Electrons at fillings 2/11, 1/3 and 1/2 of a Landau level that is 90% n = 1 and 10% n = 0, with Rytova–Keldysh screening

Spin-polarized electrons on the infinite plane are confined to a Landau level that is 90% n = 1 and 10% n = 0, with ν particles per flux quantum. Lengths are in magnetic lengths ℓ, and energies in e²/ℓ. The sheet is polarizable, with screening length 1. The pair potential is v(r) = ∫₀^∞ exp(−z) dz/√(r² + z²), with transform v̂(k) = 2π/(k(1 + k)). The level's form factor is F = 1 − (9/20)x, with x = k². We bound ε, the least interaction energy per particle less the uniform mean field, in this projected model.

Bounds are rounded outwards: lower ones and their terms down, and upper ones (the trial states' energies) up. Gaps and percentages come from the printed numbers.

The guiding centres Rⱼ have a structure factor s = ⟨|Σⱼ exp(ik·Rⱼ)|²⟩/N ≥ 0, averaged over angles and without the mean density's peak. Write x = k² and [f] = ∫s f exp(−x/2) dx. A particle has on average aₘ = 2ν − 2(−1)ᵐ + [Lₘ] ≥ 0 partners of relative angular momentum m, with Laguerre's Lₘ(x). The statistics make aₘ = 0 for even m. With U = (1 − (9/20)x)² v̂/(4π), ε = ε₀ + [U]/2, where ε₀ = −½∫U exp(−x/2) dx = −0.28051, rounded down. Since s ≥ 0, any W ≤ U has [W] ≤ [U]. A certificate is a W whose moment the constraints bound from below. Interval arithmetic proves each inequality for all x > 0.

Those are the pair constraints. For three-fermion operators O, ⟨O†O + OO†⟩ ≥ 0 gives matrix conditions on the same unknowns. T2 is for a pair with odd m and a hole with angular momentum j about it, up to some m + j. Its diagonal is aₘ/4 + [ψ] ≥ 1, where ψ = 2(i!/(i + l)!) xˡ Lᵢ⁽ˡ⁾(x)² exp(−x/2), i = min(m, j) and l = |m − j|. T1 is for three particles, up to some total angular momentum, and starts with 3a₁ + a₃ ≥ 16 − 16/(3ν).

ν = 2/11.
W = 0.1145L₀ + 0.0601L₁ + 0.0547L₂ + 0.0224L₃ + 0.0081L₄ + 0.0026L₅ = 0.2624 − 0.2821x + 0.1965x²/2 − 0.0808x³/6 + 0.0211x⁴/24 − 0.0026x⁵/120 ≤ U

x | 0.5 | 1 | 1.4 | 2 | 4 | 5.4 | 7 | 10
U | 0.2488 | 0.0756 | 0.0265 | 0.0015 | 0.0533 | 0.1324 | 0.2396 | 0.4653
W | 0.1443 | 0.0659 | 0.0263 | −0.0032 | 0.0470 | 0.1316 | 0.2296 | 0.4247

So [W] = 0.1844 − 0.5248ν + 0.0601a₁ + 0.0224a₃ + 0.0026a₅, and ε ≥ −0.28051 + 0.04449 = −0.23602.

ν = 1/3. Use T2 for m = 1 and j = 2, with ψ = x(2 − x)² exp(−x/2). The optimum with pair constraints alone violates it, with a₁/4 + [ψ] = 0.767.
W = 0.02701L₀ + 0.0084275L₁ + 0.01757L₂ + 0.00195L₃ + 0.01279ψ = 0.0549575 − 0.0494175x + 0.02342x²/2 − 0.00195x³/6 + 0.01279ψ ≤ U

x | 0.5 | 1 | 2.4 | 4 | 6 | 13.1
U | 0.2488 | 0.0756 | 0.0008 | 0.0533 | 0.1710 | 0.7166
W | 0.0443 | 0.0247 | 0.0008 | 0.0515 | 0.1709 | 0.7160

So [W] = 0.081195 − 0.109915ν + 0.00523a₁ + 0.00195a₃ + 0.01279(a₁/4 + [ψ] − 1), and ε ≥ −0.28051 + 0.02227 = −0.25824.

ν = 1/2. Use T2 for m = 1 and j = 2, with ψ = x(2 − x)² exp(−x/2). The optimum with pair constraints alone violates it, with a₁/4 + [ψ] = 0.721.
W = 0.038L₀ + 0.01425L₁ + 0.022L₂ + 0.004L₃ + 0.009ψ = 0.07825 − 0.07025x + 0.034x²/2 − 0.004x³/6 + 0.009ψ ≤ U

x | 0.5 | 1 | 2.1 | 4 | 7.5 | 10 | 15
U | 0.2488 | 0.0756 | 0.0004 | 0.0533 | 0.2755 | 0.4653 | 0.8759
W | 0.0552 | 0.0298 | −0.0004 | 0.0461 | 0.2744 | 0.4479 | 0.6121

So [W] ≥ 0.03558 + 0.009(a₁/4 + [ψ] − 1) + 0.004(3a₁ + a₃ − 16/3), and ε ≥ −0.28051 + 0.01779 = −0.26272.

Upper bounds come from Hartree–Fock states. Uniform occupation gives νε₀, and each density wave adds its direct energy less its exchange.

State | ν = 2/11 | ν = 1/3 | ν = 1/2
uniform occupation | −0.0510 | −0.0935 | −0.1402
stripes | −0.1905 (period 5.7) | −0.2204 (period 5) | −0.2380 (period 4.9)
triangular Wigner crystal | −0.2204 | −0.2344 | −0.2398
triangular crystal of 2-particle bubbles | −0.1727 | −0.2264 | −0.2426
triangular crystal of 3-particle bubbles | – | −0.2027 | −0.2378

Optimized lower bounds follow, first from the pair constraints up to a given m, and last with one group of them left out.

Constraints | ν = 2/11 | ν = 1/3 | ν = 1/2 | Time
s ≥ 0 alone | −0.2806 | −0.2806 | −0.2806 | –
m ≤ 1 | −0.2806 | −0.2806 | −0.2806 | 0.06 s
m ≤ 3 | −0.2443 | −0.2601 | −0.2668 | 0.06 s
m ≤ 5 | −0.2356 | −0.2601 | −0.2659 | 0.07 s
m ≤ 7 | −0.2335 | −0.2601 | −0.2659 | 0.09 s
m ≤ 11 | −0.2333 | −0.2596 | −0.2654 | 0.1 s
m ≤ 15 | −0.2332 | −0.2593 | −0.2652 | 0.1 s
m ≤ 19 | −0.2331 | −0.2593 | −0.2652 | 0.2 s
pairs and T1 to 15 | −0.2331 | −0.2593 | −0.2603 | 0.3 s
pairs and T2 to 4 | −0.2331 | −0.2575 | −0.2633 | 0.2 s
pairs and T2 to 10 | −0.2330 | −0.2529 | −0.2600 | 0.4 s
pairs and T1 to 15 and T2 to 16 | −0.2326 | −0.2507 | −0.2579 | 1.6 s
m ≤ 19 without the statistics' zeros | −0.2332 | −0.2598 | −0.2667 | –
m ≤ 19 without aₘ ≥ 0 | −0.2554 | −0.2601 | −0.2652 | –

With gaps relative to the best trial state's gain over uniform occupation:
At ν = 2/11, −0.2326 ≤ ε ≤ −0.2204 (7.2%); T1 and T2 close 3.9% of the gap that pairs leave.
At ν = 1/3, −0.2507 ≤ ε ≤ −0.2344 (12%); T1 and T2 close 35% of the gap that pairs leave.
At ν = 1/2, −0.2579 ≤ ε ≤ −0.2426 (15%); T1 and T2 close 32% of the gap that pairs leave.

The first amplitudes at the relaxations' optima are uncertified, and 0 means under 0.0005.

m | 1 | 3 | 5 | 7
pseudopotential Vₘ | 0.370 | 0.278 | 0.218 | 0.185
ν = 2/11: aₘ with pair constraints | 0 | 0 | 0 | 0
with T1 and T2 | 0 | 0 | 0 | 0.58
in the best trial state | 0.01 | 0.09 | 0.46 | 1.09
ν = 1/3: aₘ with pair constraints | 0.12 | 0 | 5.09 | 1.22
with T1 and T2 | 0.13 | 1.14 | 2.44 | 1.35
in the best trial state | 0.28 | 1.40 | 2.08 | 1.52
ν = 1/2: aₘ with pair constraints | 1.30 | 0.40 | 5.10 | 1.83
with T1 and T2 | 1.22 | 1.67 | 2.62 | 1.69
in the best trial state | 1.45 | 1.64 | 2.28 | 2.47